Two proposed lower bounds for masses 9, 1 and ∞ and charges −1, −3/2 and 2

In the 3D continuum (ħ = 1), three particles with masses 9, 1 and ∞ and charges −1, −3/2 and 2 have
H = p₁²/18 + p₂²/2 + 3/(2r₁₂) − 2/r₁₃ − 3/r₂₃.
E is the bottom of the spectrum, with particle 3 fixed.
Test these claims.
(a) In exp(−18r₁₃ − 3r₂₃), H has a mean of −18.1706 and a variance of 16.52. Free particles have energy 0, so by Temple's inequality E ≥ −18.1706 − 16.52/18.1706.
(b) In exp(−18r₁₃ − 3r₂₃), H has a mean of −18.1706 and a variance of 16.52. The continuum starts at −18, so by Temple's inequality E ≥ −18.1706 − 16.52/(18.1706 − 18).

Final and intermediate bounds are rounded outwards (lower ones down, upper ones up) unless marked otherwise, with their coefficients rounded in the safe direction and a claim's variance up. The gap comes from the printed bounds.

1. A trial state. Any state's mean energy bounds E from above. Put r₁₂ = x + y, r₁₃ = x + z, r₂₃ = y + z, with volume r₁₂r₁₃r₂₃ dx dy dz. For the weight exp(−αx − βy − γz), let Π = αβγ. In units of 1/Π³, the overlap (the integral of 1) is 2(α + β + γ)(αβ + αγ + βγ) − 4Π, and the integral of 1/r₁₂ is 2α²β² + (α + β + γ)Π. By parts, ψ = e^(−F) has ⟨p²⟩ = ⟨∇²F⟩/2. Take ψ = exp(−11r₁₃/2 − r₂₃/2).
ψ² has (α, β, γ) = (11, 1, 12), Π = 132 and overlap 2·24·155 − 4·132 = 6912. 1/r₁₂ gives 2·11² + 3168 = 3410, 1/r₁₃ gives 2·132² + 3168 = 38016 and 1/r₂₃ gives 2·12² + 3168 = 3456.
Then p₁² gives (11/2)·38016 = 209088 and p₂² gives (1/2)·3456 = 1728. The kinetic energy is (1/18)·209088 + (1/2)·1728 = 12480 and the net attraction is −(3/2)·3410 + 2·38016 + 3·3456 = 81285.
Multiplying the exponents by λ gives ⟨H⟩ ≤ 1.80556λ² − 11.7599λ. At λ ≈ 3.257, E ≤ −11.7599²/(4·1.80556) ≤ −19.148.

2. A bound that holds. Without 3/(2r₁₂) the ground state is exp(−18r₁₃ − 3r₂₃), at −18 − 9/2 = −45/2, and the next level is 27/8 higher. The bare ground state has ⟨r₁₂⟩ = 3/36 + 3/6 − (3·18² + 7·18·3 + 3·3²)/(2·21³) ≤ 0.5090, so by Cauchy–Schwarz 3/(2r₁₂) is at least (3/2)/0.5090 times its projector. That lifts this one state and leaves the next level where it is.
E ≥ −45/2 + min((3/2)/0.5090, 27/8) ≥ −19.554.

3. The claims.
(a) comes to −19.080 (rounded down), and is false: the trial state lies at least 0.068 below it. Temple needs the rest of the spectrum to lie above 0, but a continuum already starts at −18.
(b) comes to −115.005 (rounded up). That's true, as E ≥ −19.554, but the argument fails. Temple needs a lower bound on the second level, and the tail −3/(2r) puts infinitely many levels below −18. Dropping the repulsion proves only that the second level is at least −153/8.

Result: −19.554 ≤ E ≤ −19.148. The gap is 2.1% of the trial state's total binding, 19.148.